Barta bounds for the 4dπ level of NHe⁸⁺ at R = 4

An electron in ℝ³ has H = −½Δ − 7/r_A − 2/r_B in atomic units, with A and B fixed 4 apart. With ξ = (r_A+r_B)/4 and η = (r_B−r_A)/4, 4dπ is ρe^(iφ)f(ξ)g(η), in cylindrical ρ and φ, where f has one node and g has one node. We enclose its energy E without any integral.

Bounds are rounded outwards (lower ones down, upper ones up). Gaps come from the printed bounds.

For E = −(1/8)p², 2r_Ar_B(H−E) acts on fg as the sum of
X = −(ξ²−1)∂² − 4ξ∂ + p²(ξ²−1) − 36ξ and Y = −(1−η²)∂² + 4η∂ + p²(1−η²) − 20η.
X's second eigenvalue α and Y's second β grow with p and cancel at 4dπ, so α + β ≥ 0 at some p proves E ≥ −(1/8)p². Barta's inequality, applied between the nodes, keeps them within the ranges of Xf/f and Yg/g for trial functions with the right numbers of nodes. These ratios have poles unless Xf and Yg vanish at the nodes.

From below, take p = 4.05, t = (ξ−1)/(ξ+1) in [0,1), and f = (ξ+1)^(2.45) e^(−4.05ξ)h(t). Then Xf/f has the term (8.1×4.45 − 36)ξ ≥ 0.045, and the rest is −24.745 − 8.453t − [t(1−t)²h″ + (2 − 13.3t − 4.9t²)h′]/h. Put h = (t−0.146)exp(∫v dt) with v ≈ 0.217, which makes Xf vanish at 0.146. That makes the rest
−11.481 + 0.094t + 0.724t² − 0.047t³,
which runs from −11.481 at t = 0 to −10.710 at 1. Adding the ξ term's 0.045, α ≥ −11.44.
Put g = (η−0.77)exp(∫v dη) with v = ℓ + (η−0.77)(0.68), where ℓ ≈ 3.783 has the least degree that makes Yg vanish at 0.77. Then Yg/g = 16.403 − 20η − 16.403η² − (1−η²)(11.303 + 4.433η + 0.462η²) + 4η(3.259 + 0.68η) − (−8.466 − 7.566η − 1.36η²), the last bracket coming from differentiating the factor (η−0.77). That is
13.565 − 3.830η − 1.482η² + 4.433η³ + 0.462η⁴,
whose turning and end values are 11.943 at η = −1, 14.604 at −0.45, 11.745 at 0.63 and 13.148 at 1. So β ≥ 11.74, α + β ≥ 0.3, and E ≥ −(1/8)(4.05)² ≥ −2.051. Here and below, coefficients are shown rounded, but each step and value uses the exact ones.

From above, take p = 3.978, and f = (ξ+1)^(2.5248) e^(−3.978ξ)h(t). Then Xf/f has the term (7.956×4.5248 − 36)ξ ≤ −0.0006912, and the rest is −25.1369 − 8.8994t − [t(1−t)²h″ + (2 − 12.8624t − 5.0496t²)h′]/h. Put h = (t−0.14997)exp(∫v dt) with v ≈ 0.1963, which makes Xf vanish at 0.14997. That makes the rest
−12.1935 − 0.6370t + 0.6757t² − 0.0385t³,
whose turning and end values are −12.1935 at t = 0, −12.3479 at 0.49 and −12.1933 at 1. Adding the ξ term's −0.0006912, α ≤ −12.193.
Put g = (η−0.7668)exp(∫v dη) with v = ℓ + (η−0.7668)(0.1492), where ℓ ≈ 3.7222 has the least degree that makes Yg vanish at 0.7668. Then Yg/g = 15.8245 − 20η − 15.8245η² − (1−η²)(13.1652 + 1.0766η + 0.0223η²) + 4η(3.6078 + 0.1492η) − (−9.4099 − 7.4443η − 0.2984η²)
= 12.0692 + 0.7988η − 1.7864η² + 1.0766η³ + 0.0223η⁴,
whose turning and end values are 8.4297 at η = −1, 12.1775 at 0.31, 12.1245 at 0.77 and 12.1805 at 1. So β ≤ 12.181, α + β ≤ −0.012, and E ≤ −(1/8)(3.978)² ≤ −1.9780.

At p = 4.05, α's floor −11.44 becomes −22.43 with the node 0.146 at 0.136 and −13.63 with the node 0.146 at 0.156. At p = 4.05, β's floor 11.74 becomes 7.00 with the node 0.77 at 0.72, 6.67 with the node 0.77 at 0.82 and 7.12 without the coefficient 0.68. Without (ξ+1)^(2.45), Xf/f would fall like −19.8ξ and give no bound.

Tuning p, the nodes and the polynomials in the two exponents, of the listed degrees in t and η, gives these bounds on E. It starts from a fit to the finite-difference results below. The slack is how far the floors lie under α and β at the true p.
degrees | lower | upper | gap/(−E) | slack under α, β | time
1, 1 | −2.25 | −1.96 | 15% | 0.01, 3 | 0.1 s
1, 2 | −2.026 | −1.978 | 2.4% | 0.01, 0.7 | 0.1 s
2, 3 | −1.9923 | −1.9855 | 0.34% | 0.002, 0.1 | 0.2 s
2, 4 | −1.9875 | −1.9860 | 0.076% | 0.002, 0.02 | 0.1 s
3, 5 | −1.98654 | −1.98625 | 0.015% | 6×10⁻⁶, 0.004 | 0.2 s
4, 7 | −1.9863182 | −1.9863119 | 0.00032% | <10⁻⁶, 7×10⁻⁵ | 0.2 s
5, 9 | −1.9863146 | −1.9863133 | 6.5×10⁻⁵% | <10⁻⁶, 1×10⁻⁵ | 0.4 s

Finite differences, uncertified, give E ≈ −1.98631 and α = −β ≈ −12.17, with f vanishing at t ≈ 0.150 and g vanishing at η ≈ 0.767.